The saturation field of a spin-(½, 1) Heisenberg strip with two sites, one hexagon and two heptagons per cell

Each cell n ∈ ℤ has spins aₙ and bₙ of lengths ½ and 1 (ħ = 1), and

H = H₀ − h Sᶻ_total, with H₀ = Σₙ [−aₙ·bₙ₊₁ − bₙ·aₙ₊₂ + 0.25 aₙ·aₙ₊₂].

Bracket h_sat, the least h at which the polarized state is a ground state.

Bounds are rounded outwards (lower ones down, upper ones up), but values after ≈ are rounded to the nearest.

The polarized state has ⟨H₀⟩ = −2 × 1/2 + 0.25 × 1/4 = −0.9375 per cell. A magnon (one spin lowered by a step) of momentum k costs an eigenvalue of h + T, where the Hermitian matrix T has

T_aa = 1.75 + 0.25 cos 2k, T_bb = 1, T_ab = −0.5√2 (e^(ik) + e^(−2ik)).

With u = cos k, det(h + T) = h² + 0.5u²h + 2.5h − 4u³ + 0.5u² + 3u + 0.5. This is h(h + 3) at k = 0 and (h + 1)(h + 2) at k = π. Over all k, the largest root in h occurs at k ≈ 0.650π. Below it a magnon lowers the energy, so h_sat ≥ h₁ ≈ 0.14021.

For each spin let ν = s − Sᶻ and β = S⁺/√(2s). Then, summing the quadratic form over sites, H = const + β†(h + T)β + V, with

V = Σₙ [−ν(aₙ)ν(bₙ₊₁) − ν(bₙ)ν(aₙ₊₂) + 0.25 ν(aₙ)ν(aₙ₊₂) + (h + 1) ν(bₙ)(ν(bₙ) − 1)/2].

Magnons attract through ν(aₙ)ν(bₙ₊₁) and ν(bₙ)ν(aₙ₊₂), so h₁ might not suffice.

From above, H is the sum of the translates of

K = −a₁·b₂ − b₁·a₃ + (1/4) a₁·a₃ − h[(1/3) (aᶻ₁ + aᶻ₂ + aᶻ₃) + (1/2) (bᶻ₁ + bᶻ₂)],

whose polarized state lies below all its states with 1, 2, 3 and 4 magnons beyond h ≈ 0.2164, 0.167, 0.128 and 0.103 respectively (no larger number needs more than the highest of these), so h_sat ≤ 0.217. Adding to K the best terms that cancel between translates gives 0.14022.

So 0.14021 ≤ h_sat ≤ 0.14022, which is within 0.00001 of h₁. The upper bound comes from K with the best terms added, by a separate certificate that is not printed.

With coupling g on aₙ·aₙ₊₂, the cluster a₁…a₄ confirms each h₁ as h_sat to 0.00001:

g | h₁ | reached at
0.125 | 0.0661 | k ≈ 0.659π
0.375 | 0.2233 | k ≈ 0.641π
0.5 | 0.3166 | k ≈ 0.632π
0.75 | 0.5379 | k ≈ 0.612π
1 | 0.8108 | k ≈ 0.591π